Enclosing the natural occupation numbers of 2-aminophenol

2-Aminophenol, C₆H₇NO, is the planar ring C(OH)–C(NH₂)–CH–CH–CH–CH, numbered 1 to 6 in that order, with O7 on C1 and N8 on C2. The ring atoms lie on a circle in the yz plane, with z pointing from its centre to C1 and numbers increasing from +z towards +y, and outside bonds are radial (120° angles within substituents, O–H turned towards the next ring atom). It has C1–C2 = 1.43, C2–C3 = 1.40, C3–C4 = 1.40, C4–C5 = 1.40, C5–C6 = 1.40, C6–C1 = 1.39, C1–O7 = 1.36, C2–N8 = 1.39, O–H = 0.97, N–H = 1.01 and C–H = 1.09 Å. Ĥ is the Coulomb Hamiltonian of 10 π electrons (48 more are frozen) in 8 orbitals: π₁² π₂² π₃² π₄² π₅² of Hartree–Fock (RHF) in cc-pVDZ, and the 3 virtual π combinations closest to the STO-3G space. Its rounded integrals define a finite-basis problem, not the continuum one. Energies are in mEh, with totals counted from E(RHF) = −360.604 Eh. The Fock levels are π₁ −589 (55% on O7), π₂ −505 (35% on N8), π₃ −439 (32% on N8), π₄ −318 (31% each on C3 and C6), π₅ −273 (22% on C5), π₆ 251 (28% each on C3 and C6), π₇ 260 (32% on C2) and π₈ 476 (17% each on C1 and C2). Percentages are uncertified weights of orbitals on atoms and, below, of vectors in excitations i → a of the RHF determinant (only the largest are listed).

ψ is the lowest of 1176 ¹A′ states (in Cs), and n₁ ≥ … ≥ n₈ are the eigenvalues of its spin-summed one-electron density matrix. Given sharp floors L under its energy and β under the next level, bound them from the energies E and occupations of trial states φ: Ritz vectors in the Hartree–Fock determinant's Krylov spaces. Bounds are rounded outwards. Widths are taken from the printed bounds; other table entries, intermediate steps and diagnostics use unrounded values.

As an exception, sums of occupations come from their rounded bounds. The margin (±) from Weyl's inequality is rounded up.

The second ¹A′ level (45% π₅ → π₆), rounded down, is β = 171. A verified Cholesky factorization of Ĥ − β plus a rank-one term proves that only ψ lies below it (this step needs the whole matrix, and is not timed below). A converged Temple bound gives L ≈ −65.911. By Eckart, the angle between φ and ψ has sin²θ ≤ (E − L)/(β − L). Half of any orbital's occupation is a probability, sin²α, and no measurement separates two states by more than their angle, so α moves by at most θ. By min–max this holds for each n_k.

Krylov 4 lies 0.48354 above L, so θ ≤ arcsin √(0.48354/236.911) ≈ 0.04520. Its n₆ = 0.0746 has α = 0.1944, so ψ's lies between 2 sin²(0.1944 − θ) and 2 sin²(0.1944 + θ), in [0.044, 0.113]. Its n₅ = 1.9273 has α = 1.3789, so ψ's lies between 2 sin²(1.3789 − θ) and 2 sin²(1.3789 + θ), in [1.889, 1.958]. Weyl's inequality with the trace distance gives only n₆ = 0.0746 ± 0.0904, which does not even prove it positive. The last column divides by the uncertified true n₆ = 0.0770.
φ | dimension | ms to find φ | E − L | θ ≤ | true θ (uncertified) | n₅ of φ | of ψ | n₆ of φ | of ψ | width/n₆
RHF | 1 | <0.1 | 65.9 | 0.556 | 0.30 | 2 | [1.443, 2] | 0 | [0, 0.557] | 7.2
Krylov 2 | 2 | 4 | 10.3 | 0.210 | 0.12 | 1.9585 | [1.758, 2] | 0.0431 | [0, 0.245] | 3.2
Krylov 4 | 4 | 7 | 0.484 | 0.0452 | 0.024 | 1.9273 | [1.889, 1.958] | 0.0746 | [0.044, 0.113] | 0.90
Krylov 6 | 6 | 12 | 0.0271 | 0.0107 | 0.0066 | 1.9239 | [1.915, 1.932] | 0.0771 | [0.069, 0.086] | 0.22
Krylov 8 | 8 | 15 | 0.00469 | 0.00446 | 0.0030 | 1.9236 | [1.9201, 1.9271] | 0.0771 | [0.0736, 0.0806] | 0.091
Krylov 12 | 12 | 23 | 9.13×10⁻⁵ | 0.000621 | 0.00035 | 1.9236 | [1.92307, 1.92403] | 0.0770 | [0.07655, 0.07751] | 0.012

With Krylov 12's θ ≤ 0.000621:
occupation | φ's natural orbital | in φ | α | in ψ
n₁ | 78% π₁ | 1.99933 | 1.55255 | [1.999288, 1.999380]
n₂ | 64% π₂ | 1.99837 | 1.54223 | [1.99829, 1.99844]
n₃ | 53% π₃ | 1.96712 | 1.44222 | [1.96679, 1.96744]
n₄ | 82% π₄ | 1.92870 | 1.38084 | [1.92823, 1.92916]
n₅ | 76% π₅ | 1.92355 | 1.37402 | [1.92307, 1.92403]
n₆ | 70% π₆ | 0.07703 | 0.19753 | [0.07655, 0.07751]
n₇ | 70% π₇ | 0.07439 | 0.19408 | [0.07392, 0.07487]
n₈ | 100% π₈ | 0.03152 | 0.12586 | [0.03120, 0.03183]

The weak occupations, from n₆ on, add up to [0.1816, 0.1843], while 10 less the others gives [0.1815, 0.1844]. Between 0.02 and 1.98, a common rule for choosing active orbitals, lie n₃ to n₈, and provably no others. Lowering L by 0.1 would widen n₆ to [0.061, 0.094], by 1 to [0.034, 0.135] and by 10 to [0, 0.304].